Bounds along a uniform stretch of Li₃⁷⁺ (line)

Two electrons move in the continuum around fixed nuclei: Li(1), Li(2) and Li(3) lie on a line in that order, with spacing R. In atomic units Ĥ = h₁ + h₂ + 1/r₁₂ + 22.5/R, with h = −∇²/2 − 3/r_Li(1) − 3/r_Li(2) − 3/r_Li(3), and the last term of Ĥ is the Coulomb energy among the centres. A third electron is also added, with its own h and repulsions. The point group is D∞h, of whose rotations about the z axis only multiples of 45° are used to sort the states. Enclose the lowest singlet, triplet, doublet and quartet at R = 0.5, 0.8 and 1.5, and the two-electron levels between those sizes.

Bounds are rounded outwards (lower ones down, upper ones up), with a²L rounded down and the tangents' coefficients up. Gaps come from the printed numbers.

Certified lower bounds on the lowest few levels of h are:

R | 1σg | 1σu | 2σg | 1πu
0.5 | −16.216 | −11.477 | −6.963 | −7.395
0.8 | −12.307 | −9.880 | −7.748 | −6.157
1.5 | −8.596 | −7.570 | −7.334 | −4.505

The electrons' repulsion is positive, so filling those levels gives a lower bound, called bare. Bazley's bound restores part of the repulsion, by the Cauchy–Schwarz inequality 1/r₁₂ ≥ (Q r₁₂ Q)⁻¹ on a set Q of orbital pairs. Correlated Gaussians give the upper bound. If that lies below Bazley's bound ρ on the next level of the same symmetry (or a later one, if several are treated together), their residual, weighted by the inverse kinetic energy, gives a third lower bound (Temple and Lehmann). The lowest singlet has no node and so is totally symmetric, while for other spins the lower bounds are taken over every symmetry and Gaussians are tried in the likeliest. The leading configurations' weights are uncertified. These first tables omit the Coulomb energy among the centres, and give in brackets the gap to the upper bound as a share of the trial function's mean electron repulsion W.

R | lowest singlet found | W | bare | Bazley | ρ | best enclosure
0.5 | ¹Σg⁺ (1σg)² 99% | 2.061 | −32.432 | −30.381 (5.7%) | −21.862 | [−30.26273067, −30.26272404] (0.00032%)
0.8 | ¹Σg⁺ (1σg)² 97% | 1.547 | −24.614 | −23.024 (5.7%) | −18.906 | [−22.9355387, −22.9355239] (0.00096%)
1.5 | ¹Σg⁺ (1σg)² 76%, 1σg 2σg 21% | 0.979 | −17.192 | −15.952 (8.3%) | −14.961 | [−15.871173, −15.871023] (0.015%)

R | lowest triplet found | W | bare | Bazley | ρ | best enclosure
0.5 | ³Σu⁺ 1σg 1σu over 99% | 1.278 | −27.693 | −26.405 (1.3%) | −20.008 | [−26.38812617, −26.38811758] (0.00067%)
0.8 | ³Σu⁺ 1σg 1σu over 99% | 0.943 | −22.187 | −21.230 (1.6%) | −16.79 | [−21.2152448, −21.2152288] (0.0017%)
1.5 | ³Σu⁺ 1σg 1σu 98% | 0.602 | −16.166 | −15.549 (3.0%) | −14.493 | [−15.5307463, −15.5306808] (0.011%)

R | lowest doublet found | W | bare | Bazley | ρ | best enclosure
0.5 | ²Σu⁺ | 4.904 | −43.909 | −38.969 (4.1%) | −33.45 | [−38.77165, −38.76915] (0.051%)
0.8 | ²Σu⁺ | 3.660 | −34.494 | −30.745 (3.9%) | −26.358 | [−30.60527, −30.60177] (0.096%)
1.5 | ²Σu⁺ | 2.075 | −24.762 | −22.297 (4.8%) | −21.256 | [−22.2969, −22.1979] (4.8%)

R | lowest quartet found | W | bare | Bazley | ρ | best enclosure
0.5 | ⁴Πg | 3.452 | −35.088 | −31.532 (1.3%) | −28.819 | [−31.5071, −31.4864] (0.60%)
0.8 | ⁴Σu⁺ | 2.821 | −29.935 | −27.098 (1.8%) | −24.616 | [−27.04821, −27.04610] (0.075%)
1.5 | ⁴Σu⁺ | 1.696 | −23.500 | −21.815 (2.5%) | −18.308 | [−21.772578, −21.772200] (0.022%)

The other symmetries are above −31.241 at R = 0.5 and above −25.557 at 0.8, so ⁴Πg and ⁴Σu⁺ cross between those sizes.

R | triplet − singlet with Bazley's bounds | with the best
0.5 | [3.85772404, 3.99288242] | [3.87459787, 3.87461309]
0.8 | [1.7055239, 1.8087712] | [1.7202791, 1.7203099]
1.5 | [0.322023, 0.4213192] | [0.3402767, 0.3404922]

Scaling lengths by R turns R²Ĥ into a kinetic energy plus R times a fixed potential, so for the total energy R²E is concave. At each size a, adding the centres' unrounded energy gives totals L ≤ E ≤ U. Chords of a²L bound R²E from below, and the trial function, of kinetic energy T, gives the tangent a²T + a(U − T)R from above. U is raised by 0.0001, which covers the rounding of T for R ≥ a/2.

a | singlet [L, U] | T | a²L | tangent | halfway to the next size
0.5 | [14.7372, 14.7374] | 13.0569 | 3.6843 | 3.2643 + 0.8403R | E(0.65) ∈ [8.29, 8.97]
0.8 | [5.1894, 5.1896] | 9.0905 | 3.3212 | 5.8180 − 3.1207R | E(1.15) ∈ [0.5, 1.7]
1.5 | [−0.8712, −0.8709] | 7.3947 | −1.9602 | 16.6381 − 12.3984R | —

a | triplet [L, U] | T | a²L | tangent | halfway to the next size
0.5 | [18.6118, 18.6120] | 15.2701 | 4.6529 | 3.8176 + 1.6710R | E(0.65) ∈ [10.73, 11.53]
0.8 | [6.9097, 6.9099] | 10.6474 | 4.4222 | 6.8144 − 2.9900R | E(1.15) ∈ [1.2, 2.6]
1.5 | [−0.5308, −0.5305] | 8.4558 | −1.1943 | 19.0256 − 13.4794R | —